5 fermions (4 up, 1 down) with Coulomb and linear forces in 3D

In the 3D continuum (ħ = 1), 5 fermions (4 up, 1 down) have H = Σ pᵢ²/2 + Σ (−1/rᵢⱼ + 5rᵢⱼ), with 10 pairs. Bound the lowest energy E at zero total momentum.

Final and intermediate bounds are rounded outwards (lower ones down, upper ones up), with their coefficients rounded in the safe direction. Gaps come from the printed numbers.

1. Hall and Post's identity. At zero total momentum Σ pᵢ² = Σ (pᵢ − pⱼ)²/5, so H is 2/5 of a sum over pairs of h = −∇² − 5/(2r) + 25r/2. Total spin at least 3/2 makes at least 3·5·3/8 + 15/8 = 15/2 of the 10 pairs triplets on average, and those are odd in r. Odd levels lie higher, so that least number is the worst case.

2. A Coulomb envelope. Positive powers of r are convex in 1/r, so they lie above their tangents, and −∇² − g/r ≥ −g²/(2ℓ + 2)² at angular momentum ℓ.
Touching at r = 0.42, h ≥ −∇² + 10.5 − 4.705/r ≥ 10.5 − 4.705²/4 ≥ 4.965 for even pairs.
Touching at r = 0.8, h ≥ −∇² + 20 − 10.5/r ≥ 20 − 10.5²/16 ≥ 13.109 for odd pairs.
So E ≥ 4.965 + 3·13.109 ≥ 44.29.

3. Local energies. If φu > 0 and Q = r(h − ε)(φu)/φ ≥ 0, then h ≥ ε at that angular momentum, by Barta's inequality. The polynomial u is the series solution of Q = 0, cut off and rounded down.
Even pairs are lowest at ℓ = 0.
ε = 6.1, φ = exp(−3.3r): Q = −ru″ − (2 − 6.6r)u′ + (4.1 − 16.99r + 12.5r²)u.
Then u = 1 + 2.05r gives Q ≥ 4.945r − 22.33r² + 25.62r³ ≥ 0, as 22.33² ≤ 4·4.945·25.62.
ε = 6.5, φ = exp(−4.1r): Q = −ru″ − (2 − 8.2r)u′ + (5.7 − 23.31r + 12.5r²)u.
Then u = 1 + 2.85r + 2.71r² gives Q ≥ 0.045r + 5.957r² − 27.55r³ + 33.87r⁴ ≥ 0, as 27.55² ≤ 4·5.957·33.87.
ε = 6.87, φ = exp(−5r): Q = −ru″ − (2 − 10r)u′ + (7.5 − 31.87r + 12.5r²)u.
Then u = 1 + 3.75r + 5.62r² + 3.96r³ gives Q ≥ 0.035r + 0.0175r² + 16.26r³ − 55.96r⁴ + 49.5r⁵ ≥ 0, as 55.96² ≤ 4·16.26·49.5.
Odd pairs are lowest at ℓ = 1.
ε = 13.8, φ = r·exp(−3.3r): Q = −ru″ − (4 − 6.6r)u′ + (10.7 − 24.69r + 12.5r²)u.
Then u = 1 + 2.67r gives Q ≥ 0.02 + 21.50r − 53.43r² + 33.37r³ ≥ 0, as 53.43² ≤ 4·21.50·33.37.
ε = 14.3, φ = r·exp(−4.1r): Q = −ru″ − (4 − 8.2r)u′ + (13.9 − 31.11r + 12.5r²)u.
Then u = 1 + 3.47r + 4.55r² gives Q ≥ 0.02 + 0.077r + 42.41r² − 98.18r³ + 56.87r⁴ ≥ 0, as 98.18² ≤ 4·42.41·56.87.
ε = 14.70, φ = r·exp(−5.3r): Q = −ru″ − (4 − 10.6r)u′ + (18.7 − 42.79r + 12.5r²)u.
Then u = 1 + 4.67r + 9.40r² + 10.4r³ + 6.47r⁴ gives Q ≥ 0.02 + 0.041r + 0.5307r² + 0.189r³ + 67.80r⁴ − 146.9r⁵ + 80.87r⁶ ≥ 0, as 146.9² ≤ 4·67.80·80.87.
The first polynomials give E ≥ 6.1 + 3·13.8 = 47.5, and the last E ≥ 6.87 + 3·14.70 = 50.97.

4. A trial state. Fill the unit oscillator's orbitals, labelled by Cartesian quanta: (0,0,0) (1,0,0) (0,1,0) (0,0,1) for spin up; (0,0,0) for spin down. The pair distribution follows from the form factors ⟨a|e^(ik·r)|b⟩, quoted without e^(−x/2), where x = k²/2. Each mode contributes the Laguerre polynomial Lₙ(y) on the diagonal, and the squared modulus (m!/n!)y^(n−m)[Lₘ^(n−m)(y)]² between m < n quanta, with y half the square of that component of k. The squared form factors between different orbitals average to x/3 for (0,0,0)(1,0,0), (0,0,0)(0,1,0), (0,0,0)(0,0,1); x²/15 for (1,0,0)(0,1,0), (1,0,0)(0,0,1), (0,1,0)(0,0,1).
Averaged over directions, the square of the diagonal form factors' sum is 25 − 10x + x².
Exchange removes the sum of all squared moduli, 4 + x² (spin up) and 1 (spin down).
Halving the rest, Σ⟨e^(ik·rᵢⱼ)⟩ = (10 − 5x)e^(−x). By Fourier transformation, xʲe^(−x) adds to ⟨rˢ⟩ the Gaussian's value times (−s/2)(1 − s/2)…(j − 1 − s/2).
In Σ⟨1/rᵢⱼ⟩ the powers of x count as 1, 1/2 times √(2/π), which gives (10 − 5/2)·√(2/π) ≥ 5.9841.
In Σ⟨rᵢⱼ⟩ the powers of x count as 1, −1/2 times 2√(2/π), which gives (10 + 5/2)·2√(2/π) ≤ 19.948.
No particle can lose a quantum, so the centre of mass is in its ground state, and the relative motion has the oscillator energy 3 + 6 = 9, half of it kinetic.

5. The upper bound. Stretching that state by t gives ⟨H⟩ ≤ 9/(2t²) − 5.9841/t + 99.74t. At t = 0.4, E ≤ 53.07.

Result: 50.97 ≤ E ≤ 53.07. Relative to the trial state's kinetic energy, (9/2)/0.4² ≈ 28.1, the gaps are 31.2% (Coulomb envelope), 19.8% (first polynomial) and 7.5% (last polynomial). The pair's numerical solution, which guided each ε, would give 52.04 (uncertified).

Second case. 5 fermions (4 up, 1 down) have H = Σ pᵢ²/2 + Σ (−1/rᵢⱼ + 12rᵢⱼ), with 10 pairs.

1. Hall and Post's identity. At zero total momentum Σ pᵢ² = Σ (pᵢ − pⱼ)²/5, so H is 2/5 of a sum over pairs of h = −∇² − 5/(2r) + 30r. Total spin at least 3/2 makes at least 3·5·3/8 + 15/8 = 15/2 of the 10 pairs triplets on average, and those are odd in r.

2. A Coulomb envelope.
Touching at r = 0.34, h ≥ −∇² + 20.4 − 5.968/r ≥ 20.4 − 5.968²/4 ≥ 11.495 for even pairs.
Touching at r = 0.6, h ≥ −∇² + 36 − 13.3/r ≥ 36 − 13.3²/16 ≥ 24.944 for odd pairs.
So E ≥ 11.495 + 3·24.944 ≥ 86.32.

3. Local energies.
Even pairs are lowest at ℓ = 0.
ε = 13.5, φ = exp(−4.3r): Q = −ru″ − (2 − 8.6r)u′ + (6.1 − 31.99r + 30r²)u.
Then u = 1 + 3.0r gives Q ≥ 0.1 + 12.1r − 66.0r² + 90r³ ≥ 0, as 66.0² ≤ 4·12.1·90.
ε = 14.6, φ = exp(−5.5r): Q = −ru″ − (2 − 11r)u′ + (8.5 − 44.85r + 30r²)u.
Then u = 1 + 4.25r + 6.33r² gives Q ≥ 0.045r + 32.45r² − 156.5r³ + 189.9r⁴ ≥ 0, as 156.5² ≤ 4·32.45·189.9.
ε = 14.9, φ = exp(−6.3r): Q = −ru″ − (2 − 12.6r)u′ + (10.1 − 54.59r + 30r²)u.
Then u = 1 + 5.05r + 10.0r² + 8.94r³ gives Q ≥ 0.045r + 0.0405r² + 33.82r³ − 188.1r⁴ + 268.2r⁵ ≥ 0, as 188.1² ≤ 4·33.82·268.2.
Odd pairs are lowest at ℓ = 1.
ε = 25.7, φ = r·exp(−4.1r): Q = −ru″ − (4 − 8.2r)u′ + (13.9 − 42.51r + 30r²)u.
Then u = 1 + 3.4r gives Q ≥ 0.3 + 32.6r − 115r² + 102r³ ≥ 0, as 115² ≤ 4·32.6·102.
ε = 26.8, φ = r·exp(−5.2r): Q = −ru″ − (4 − 10.4r)u′ + (18.3 − 53.84r + 30r²)u.
Then u = 1 + 4.5r + 7.5r² gives Q ≥ 0.3 + 0.31r + 80.9r² − 269r³ + 225r⁴ ≥ 0, as 269² ≤ 4·80.9·225.
ε = 27.5, φ = r·exp(−6.1r): Q = −ru″ − (4 − 12.2r)u′ + (21.9 − 64.71r + 30r²)u.
Then u = 1 + 5.475r + 12.19r² + 13.33r³ gives Q ≥ 0.0875r + 0.16975r² + 155.24r³ − 496.89r⁴ + 399.9r⁵ ≥ 0, as 496.89² ≤ 4·155.24·399.9.
The first polynomials give E ≥ 13.5 + 3·25.7 = 90.6, and the last E ≥ 14.9 + 3·27.5 = 97.4.

4. A trial state. As in the last case.

5. The upper bound. Stretching that state by t gives ⟨H⟩ ≤ 9/(2t²) − 5.9841/t + 239.38t. At t = 0.31, E ≤ 101.74.

Result: 97.4 ≤ E ≤ 101.74. Relative to the trial state's kinetic energy, (9/2)/0.31² ≈ 46.8, the gaps are 32.9% (Coulomb envelope), 23.8% (first polynomial) and 9.3% (last polynomial). The pair's numerical solution would give 100.43 (uncertified).